Two qubits, and one mode with transverse coupling

With Pauli matrices X, Y, Z and an untruncated oscillator a, in units of a's quantum,
H = 1.5(Z₁ + Z₂) + a†a + 0.6(X₁ − X₂)(a + a†).
Bound the ground energy E from below, by sums of squares and by constraints on the ground state's moments.

Bounds are rounded outwards (lower ones down, upper ones up). Gaps and percentages come from the printed numbers, unless stated otherwise.

H is real and commutes with Z₁Z₂(−1)^(a†a) and the relabelling (2 → 1, 1 → 2, a → −a). A Ritz state with up to 10 quanta gives E ≤ −3.23672372, which is S ≈ 0.237 below the uncoupled level at −3.000. Dropping the square A†A with A = 0.6(X₁ − X₂) + a leaves −0.72 + 1.5(Z₁ + Z₂) + 0.72X₁X₂, so E ≥ −3.8052, a gap of 2.4 S.

Any other squares A†A may be dropped too, if what remains acts on the qubits alone. Letting A combine a, a† and qubit operators of the same symmetry gives −3.2537, closing 97% of that gap. Further terms in A, the best pair first, with the runners-up in brackets:
X₁X₂a and X₁X₂a†: −3.23763, 99.8% closed (in their place, the pair with Z₁Z₂a would reach about −3.24012 and that with Y₁Y₂a −3.24219).

Pruned and rounded, such a certificate is H = R + Σ Qᵢⱼvᵢ†vⱼ, with Q positive semidefinite and given by its lower triangle:
v = (X₁ − X₂, i(Y₁ − Y₂), X₁Z₂ − Z₁X₂, a, X₁X₂a, X₁X₂a†),
Q = [0.484; −0.083, 0.036; 0.342, −0.03, 0.314; 0.19, −0.112, −0.015, 0.428; −0.179, −0.014, −0.106, 0, 0.404; −0.231, 0.029, −0.218, 0, 0, 0.168].
Expanding reproduces H's terms with oscillators, here up to adjoints and relabelling:
X₁a: 0.19 + 0.179 + 0.231 = 0.6
a†a: 0.428 + 0.404 + 0.168 = 1
iY₁a: 0.112 + 0.106 − 0.218 = 0
X₁Z₂a: −0.014 + 0.029 − 0.015 = 0
What remains is R = −1.836 + 0.65(Z₁ + Z₂) + 0.848X₁X₂ + 0.7Y₁Y₂ − 0.12Z₁Z₂, whose lowest eigenvalue gives E ≥ −3.265. This short version closes 95% of the first gap.

Allowing every A that is linear in the oscillator is the same as minimizing ⟨H⟩ over moments of degree 2 with all ⟨A†A⟩ ≥ 0, and gives −3.23684. An eigenstate also has ⟨[H, O]⟩ = 0, which that optimum violates. For example, with shares from unrounded bounds:
[H, X₁a] = −0.6 + 0.6X₁X₂ − X₁a + 3iY₁a has the mean 8.1e-4. Imposed alone, it closes under 1% of what is left.
[H, iY₁Z₂a] = −0.6(Y₁Y₂ + Z₁Z₂) + 3X₁Z₂a − iY₁Z₂a − 1.2(Y₁Y₂a² + Y₁Y₂a†a + Z₁Z₂a² + Z₁Z₂a†a) has the mean 8.2e-4. Imposed alone, it closes under 1% of what is left.
[H, X₁X₂a²] = 1.2(X₁a − X₂a) − 2X₁X₂a² + 3i(X₁Y₂a² + Y₁X₂a²) has the mean 2.3e-4. Imposed alone, it closes under 1% of what is left.
A ground state has ⟨O†[H, O]⟩ ≥ 0 as well, since O cannot lower its energy. One case limits the fourth moment:
O = a²: ⟨1.2(X₁a†²a − X₂a†²a) + 2a†²a²⟩ ≤ 0.

In the table O runs over the products whose commutator fits the degree, and ⟨Oᵢ†[H, Oⱼ]⟩ is a positive matrix.
constraints | moments | lower bound | gap/S | time
degree 2: squares | 19 | −3.23684 | 4.9e-4 | 10 ms
and [H, O] | 19 | −3.236779 | 2.3e-4 | 20 ms
and O†[H, O] | 19 | −3.236779 | 2.3e-4 | 50 ms
degree 4: squares alone | 44 | −3.23684 | 4.9e-4 | 30 ms
and O†[H, O] for O = a² | 44 | −3.236743 | 8.1e-5 | 30 ms
and [H, O] | 44 | −3.2367305 | 2.9e-5 | 30 ms
and O†[H, O] | 44 | −3.23672376* | 1.7e-7 | 80 ms
*Proved, but the solver was too inaccurate to tell whether these constraints give more.
Squares of degree 4 alone gain nothing, as their quartic terms cannot cancel. The solver's residuals are bounded with the ground state's ‖aᵏψ‖ ≤ 1.2ᵏ, which follows from taking those powers for O. Maximizing ⟨H⟩ under the last row's constraints gives E ≤ −3.2367237 with no trial state.

With ⟨H⟩ held below the Ritz bound, the sixth row encloses these moments of the equal mixture of ground states:
moment | first row's optimum (uncertified) | proved
⟨Z₁⟩ | −0.918 | [−0.9182, −0.9181]
⟨X₁a⟩ | −0.269 | [−0.2691, −0.2689]
⟨a²⟩ | 0.323 | [0.3227, 0.3229]
⟨a†a⟩ | 0.164 | [0.1632, 0.1635]